Ground-state bootstrap of a Kerr oscillator with one- and two-photon driving

A bosonic mode a has, with no cut-off on the number of quanta,
  H = a†²a² − 2a†a + 3(a† + a) − (a†² + a²) − 0.1(a†³a + a†a³).
Bound its lowest eigenvalue E₀ on both sides.

Bounds, including derived ones, are rounded outwards (lower ones down, upper ones up). Widths and growth factors come from the printed numbers, and keep two significant digits.

Means are taken in a ground state, averaged over complex conjugation, so they are real. The equation of motion is
  [a, H] = −0.3a†²a + 2a†a² − 0.1a³ − 2a† − 2a + 3
For y(m, n) = ⟨a†ᵐaⁿ⟩, stationarity is the recursion
  −0.1(m − 3n) y(m + 2, n) + 2(m − n) y(m + 1, n + 1) − 0.1(3m − n) y(m, n + 2) + 0.1n(3n + 17) y(m + 1, n − 1) + (m − n)(m + n − 3) y(m, n) − 0.1m(3m + 17) y(m − 1, n + 1) − 3n y(m, n − 1) + 3m y(m − 1, n) + 0.1n(n − 1)(n + 8) y(m, n − 2) − 0.1m(m − 1)(m + 8) y(m − 2, n) = 0
Some of its first cases, as ⟨[O, H]⟩ = 0, are
  O = a: −0.1⟨a³⟩ + 1.7⟨a†a²⟩ − 4⟨a⟩ + 3 = 0
  O = a²: −0.2⟨a⁴⟩ + 4⟨a†a³⟩ − 0.6⟨a†²a²⟩ − 2⟨a²⟩ − 4.6⟨a†a⟩ + 6⟨a⟩ − 2 = 0
  O = a†a²: 0.1⟨a†a⁴⟩ + 1.5⟨a†²a³⟩ + 2⟨a³⟩ − 4.6⟨a†a²⟩ − 3⟨a²⟩ + 6⟨a†a⟩ − 2⟨a⟩ = 0
  O = a³: −0.3⟨a⁵⟩ + 6⟨a†a⁴⟩ − 0.9⟨a†²a³⟩ − 7.8⟨a†a²⟩ + 9⟨a²⟩ − 6.6⟨a⟩ = 0
No operator lowers the ground energy, so ⟨O†[H, O]⟩ ≥ 0:
  O = a: 0.4⟨a†a³⟩ − 2⟨a†²a²⟩ + 2⟨a²⟩ + 2⟨a†a⟩ − 3⟨a⟩ ≥ 0
  O = a†: −0.4⟨a†a³⟩ + 2⟨a†²a²⟩ − 2.6⟨a²⟩ + 2⟨a†a⟩ + 3⟨a⟩ − 2 ≥ 0
  O = a†a: 0.4⟨a†a³⟩ + 4⟨a²⟩ − 3⟨a⟩ ≥ 0
  O = a²: 0.8⟨a†²a⁴⟩ − 4⟨a†³a³⟩ + 4.6⟨a†a³⟩ + 2⟨a†²a²⟩ − 6⟨a†a²⟩ + 2⟨a²⟩ ≥ 0
  O = a†²: −0.8⟨a†²a⁴⟩ + 4⟨a†³a³⟩ − 8.6⟨a†a³⟩ + 22⟨a†²a²⟩ + 6⟨a†a²⟩ − 14.8⟨a²⟩ + 16⟨a†a⟩ + 12⟨a⟩ − 4 ≥ 0

For a short certificate, H equals −15.79 + v†Gv, where the positive pivots of G's Gaussian elimination show that it is a sum of squares:
  v = (a†a, a†², a, a†, 1), G = [0.98324, −0.1, −0.86936, 0.958, −3.055; −0.1, 0.01676, 0, −0.08864, 0.1378; −0.86936, 0, 2.10802, −0.9378, 5.363; 0.958, −0.08864, −0.9378, 0.9517, −3.14372; −3.055, 0.1378, 5.363, −3.14372, 14.80478], pivots ≈ 0.98, 0.0066, 0.15, 0.0017, 0.0076
So E₀ ≥ −15.79.

By themselves, squares O†O with O above degree 2 add nothing, since their leading terms can't cancel. They count in the rows that impose both ⟨O†O⟩ ≥ 0 and ⟨O†[H, O]⟩ ≥ 0. The table has the least and greatest ⟨H⟩ that the constraints allow, for all O up to a degree, from exactly checked semidefinite duals. The width between them is relative to 0.283, the best upper bound's gain over the best coherent state, whose energy is about −15.425.

constraints | free moments | lower | upper | width | seconds
squares only | 8 | −15.70795 | none | — | 0.01
both, degree 2 | 9 | −15.70795 | −7.053 | 31 | 0.02
both, degree 3 | 12 | −15.70763622 | −15.70742 | 7.6×10⁻⁴ | 0.05
both, degree 4 | 15 | −15.707635963 | −15.707635962 | 3.5×10⁻⁹ | 0.07

A trial state with 70 oscillator states gives E₀ ≤ −15.707635962. With constraints left out at degree 3, each bound's distance from the opposite end of the best interval, [−15.707635963, −15.707635962], grows by the factor in brackets:

restriction | lower | upper
O above degree 2 only annihilates | −15.707730 (×360) | −15.486 (×1000)
O above degree 2 has at most one creation operator | −15.707701 (×250) | −15.631 (×350)
⟨O†[H, O]⟩ ≥ 0 only to degree 2, stationarity kept | −15.7076442 (×32) | −15.6995 (×38)
⟨O†O⟩ only to degree 2 | −15.707736 (×390) | −15.570 (×640)

With ⟨H⟩ at most the trial state's energy, the constraints bound other means, beside uncertified values.

mean of | certified at degree 3 | an optimum with squares only
a†a | [3.61601, 3.61602] | 3.62
a†²a² | [11.97891, 11.97893] | 11.98
a† + a | [−3.78161, −3.78160] | −3.78
a†² + a² | [6.80932, 6.80933] | 6.81

The best coherent state, rounded to a = −1.9, gives E₀ ≤ −15.414. The ratio ⟨a†²a²⟩/⟨a†a⟩² is in [0.9161, 0.9162], so the number distribution is narrower than Poisson's. The variance of a + a† is in [0.7407, 0.7409], below the vacuum's 1.